Gap of a frustration-free condensate with 3 modes

N bosons with annihilators a, b, c have the Hamiltonian H/N, where H = B₁†B₁ + B₂†B₂ + B₃†B₃ + B₄†B₄ + B₅†B₅ + B₆†B₆ and
B₁ = 2a² − ab
B₂ = 4a² − b²
B₃ = 2ab − b²
B₄ = ab − bc
B₅ = b² − 2bc
B₆ = b² − 4c²
Bound the least nonzero level Δ as N → ∞.

All bounds are rounded outwards (lower ones down, upper ones up). The percentage width comes from the printed bounds.

H is a sum of positive terms hᵢⱼ, one for each pair of particles. On monomials in the creation operators it acts by differentiation, and is an integer matrix. Two particles: H = [[40,−2,−8,0,0], [−4,6,−4,−1,0], [−8,−2,8,−2,−8], [0,−1,−4,5,0], [0,0,−8,0,32]] on a²,ab,b²,bc,c²; and H = 0 on any other pair. So a pair term has norm at most 42.399.

Upper bounds. A condensate φ on which every B vanishes has zero energy. Move one boson to an eigenvector of the weighted sum of ∇B∇Bᵀ/|φ|². That state is an eigenstate of H/N up to an error of order 1/√N, so each nonzero eigenvalue x is at least Δ. For example, by amplitudes a:b:c,
1:2:1 has [[88,−42,−4], [−42,41,−40], [−4,−40,84]]/6, x(6x² − 213x + 1844) = 0, so Δ ≤ 14.97.

Lower bounds. H² sums products of pair terms that coincide (≥ 0), share one particle (T) or are disjoint (R ≥ 0). If T + tR ≥ κH for n particles and some fixed t, averaging over the n-subsets of N particles gives T + tR(n − 3)/(N − 3) ≥ κH(N − 2)/(n − 2). For large N the left side is at most H², so Δ ≥ κ/(n − 2). For n = 3, κ is the least generalized eigenvalue away from the zero mode. On the class of connected states on which H acts:
a³,a²b,a²c,ab²,abc,ac²,b³,b²c,bc²,c³: H = [[120,−4,0,−8,0,0,0,0,0,0], [−12,52,0,−8,−1,0,−24,0,0,0], [0,0,40,0,−2,0,0,−8,0,0], [−24,−8,0,20,−2,−8,−12,−2,0,0], [0,−2,−4,−4,11,0,0,−4,−2,0], [0,0,0,−8,0,32,0,0,0,0], [0,−8,0,−4,0,0,24,−4,−8,0], [0,0,−8,−2,−2,0,−12,18,−4,−24], [0,0,0,0,−1,0,−24,−4,42,0], [0,0,0,0,0,0,0,−8,0,96]], T = [[9624,−472,0,−712,2,0,192,16,0,0], [−1416,1232,4,−208,−44,32,−600,80,130,0], [0,4,0,24,−10,0,96,−80,0,0], [−2136,−208,24,466,−26,−96,−252,−14,76,48], [12,−88,−20,−52,62,0,192,−48,−84,0], [0,32,0,−96,0,0,96,16,0,0], [192,−200,32,−84,32,32,432,−80,−192,96], [48,80,−80,−14,−24,16,−240,380,−124,−1776], [0,130,0,76,−42,0,−576,−124,818,0], [0,0,0,16,0,0,96,−592,0,6144]], κ = −2.043
That proves nothing.

Lower bounds on Δ as n grows. Knabe's version uses only the n-particle gap ε and the pair term's norm, and the other columns are κ/(n − 2):
n | largest matrix | gap ε of H ≥ | Knabe (ε − 42.399)/(n − 2) | t = 0 | t = 1 | t = 100 | seconds
3 | 10 | 11.46 | none | fails (≈ −2.0) | fails (≈ −2.0) | fails (≈ −2.0) | 0.02
4 | 15 | 24.66 | none | fails (≈ −0.36) | 6.54 | 13.9 | 0.03
5 | 21 | 39.73 | none | 5.42 | 8.94 | 14.81 | 0.03
7 | 36 | 73.69 | 6.2582 | 6.33 | 10.8 | 14.902 | 0.04
10 | 66 | 122.6 | 10.0 | 6.78 | 12.3 | 14.933 | 0.05
15 | 136 | 199.2 | 12.0 | 7.04 | 13.3 | 14.949 | 0.09
25 | 351 | 349.7 | 13.3 | 7.22 | 14.06 | 14.958 | 0.6

So 14.958 ≤ Δ ≤ 14.97, a width of 0.080% of the upper bound. A worst state (uncertified) at n = 25, t = 100 has mean composition 18:64:18%, against 17:67:17% (100% in all before rounding) for the best condensate above.